²⁵Ne in the d5/2–s1/2–d3/2 shell model with a Gaussian force, spin 1/2

²⁵Ne is modelled as two protons and seven neutrons outside an inert ¹⁶O core, in the finite basis of the orbits 0d5/2, 1s1/2 and 0d3/2 at ε = 0, 0.9 and 5.1 MeV. They interact only through the force v exp(−r₁₂²/(0.6 b)²), for oscillator orbitals of length b, with v = −72, −48, 24 and 120 MeV in triplet-even, singlet-even, triplet-odd and singlet-odd states. Bound E, the lowest of the 572 levels with spin I = 1/2.

Bounds are rounded outwards (lower ones down, upper ones up). Gaps come from the printed numbers, and each set of other percentages is rounded to sum to 100%, counting any unlisted rest.

Diagonal elements of the interaction V, in MeV:
d5/2–d5/2, J = 0…5: −1.52, −0.50, −0.29, −0.68, −0.13, −1.63
d5/2–s1/2, J = 2, 3: −0.06, −1.43 (T = 0) and −0.50, 0.17 (T = 1)
d5/2–d3/2, J = 1…4: −2.88, −1.36, −0.48, −1.63 (T = 0) and 0.31, −0.03, 0.11, −0.85 (T = 1)
s1/2–s1/2, J = 0, 1: −1.35, −2.02
s1/2–d3/2, J = 1, 2: −1.43, −0.52 (T = 0) and 0.17, −0.28 (T = 1)
d3/2–d3/2, J = 0…3: −0.91, −0.54, −0.16, −1.28
Between J = 0 pairs in d5/2, s1/2, d3/2, V ≈ [−1.52, −0.53, −1.49; −0.53, −1.35, −0.43; −1.49, −0.43, −0.91].

Average over all determinants of protons (d5/2)², neutrons (d5/2)⁶ (s1/2)¹. Pair counts times means of the unrounded V, isospin 0 then 1, are 7·(−1.1536) + 21·(−0.2748) for d5/2–d5/2 and 1·(−0.8602) + 7·(−0.1107) for d5/2–s1/2. With Σε = 0.9, this centroid, taken without regard to spin, is −14.58.

H is the sum over 36 pairs of V + (ε₁ + ε₂)/8, whose lowest eigenvalues, with their (J, T), are at least −4.076 (1, 0), −2.639 (0, 1), −2.151 (3, 0) and −1.772 (2, 0). So E ≥ 36·(−4.076) ≥ −146.74. By Sasaki's bound one pair state holds at most (9 − 1)/2 = 4 pairs, so filling the multiplets gives E ≥ 12·(−4.076) + 12·(−2.639) + 12·(−2.151) ≥ −106.40.

Minimizing ⟨H⟩ over two-body density matrices that obey necessary conditions gives a lower bound. Coupled to good angular momentum, the matrix has 63 entries, with ⟨I²⟩ = 3/4 and ⟨T²⟩ ≥ 35/4. D, Q and G require ⟨O†O⟩ ≥ 0 for O = aa, a†a† and a†a, and T1 and T2 require ⟨O†O + OO†⟩ ≥ 0 for a†a†a† and a†a†a, in blocks labelled by the rank and isospin of O. Where a row's optimum clearly violates a block not yet imposed, one is named. The last row gives up isospin averaging, to fix exactly Z = 2 valence protons.
conditions | blocks, largest size | E ≥ | gap | violated eigenvalue | time
D | 10, 5 | −71.18 | 1409% | G(1, 0): −5.9 | 30 ms
DQ | 20, 5 | −70.30 | 1386% | G(1, 0): −3.5 | 50 ms
DG | 22, 8 | −26.58 | 220% | Q(3, 0): −0.016 | 60 ms
DQG | 32, 8 | −26.57 | 220% | T2(3/2, 1/2): −0.28 | 70 ms
+T1 | 45, 22 | −25.04 | 179% | T2(5/2, 1/2): −0.13 | 0.2 s
+T2 | 60, 66 | −21.92 | 96% | – | 0.8 s
+sharp Z | 64, 130 | −19.21 | 23% | – | 15 s
From above, diagonalization (6,457 states, 0.5 s) gives −18.33. So −19.21 ≤ E ≤ −18.33 MeV, with the lower bound from the +sharp Z row, whose own certificate isn't printed. Gaps to that upper bound are shares of 3.75 MeV, the trial state's gain below the centroid.

In the trial state, the DQG certificate's squares make up its gap of 8.24 MeV (G 69%, D 29%, Q 2%). Of its 12 G blocks, these matter most. Listed, from unrounded values, are the lowest eigenvalue at the DQ optimum, the MeV lost if the block is dropped, its squares' value in the trial state, and the main transitions in its leading square.
block | eigenvalue | loss | value | transitions
(1, 0) | −3.52 | 4.2 | 0.45 | 58% d3/2→d5/2, 30% d3/2→d3/2, 8% s1/2→s1/2
(3, 0) | −1.81 | 3.4 | 0.62 | 60% d3/2→d5/2, 29% d3/2→d3/2, 6% d5/2→s1/2
(1, 1) | −0.90 | 1.8 | 2.64 | 51% d3/2→d5/2, 17% d5/2→d5/2, 15% s1/2→s1/2
(2, 0) | −1.92 | 1.4 | 0.62 | 68% d3/2→s1/2, 13% s1/2→d5/2, 6% d3/2→d3/2
(2, 1) | −0.36 | 0.98 | 1.21 | 30% d3/2→d5/2, 21% d3/2→s1/2, 18% d3/2→d3/2
(0, 1) | −0.29 | 0.0089 | 0.10 | 54% d3/2→d3/2, 35% s1/2→s1/2, 11% d5/2→d5/2

The orbits' occupations (uncertified), and the number of pairs in the fullest J = 0 isotriplet:
optimum | d5/2 | s1/2 | d3/2 | pairs
DQ | 4.97 | 2.17 | 1.86 | 20.46
DQG | 6.06 | 2.00 | 0.94 | 1.39
+T1 | 6.04 | 1.80 | 1.15 | 1.45
+T2 | 6.83 | 1.63 | 0.54 | 1.88
diagonalization | 7.50 | 1.19 | 0.31 | 2.03

With ⟨H⟩ ≤ −18.33 added, the last rung proves that the lowest state has, on average, 5.48 to 7.79 nucleons in d5/2, 0.73 to 3.09 in s1/2 and 0.11 to 1.05 in d3/2. So d5/2 holds at least 0.21 fewer than the 8 of simple filling.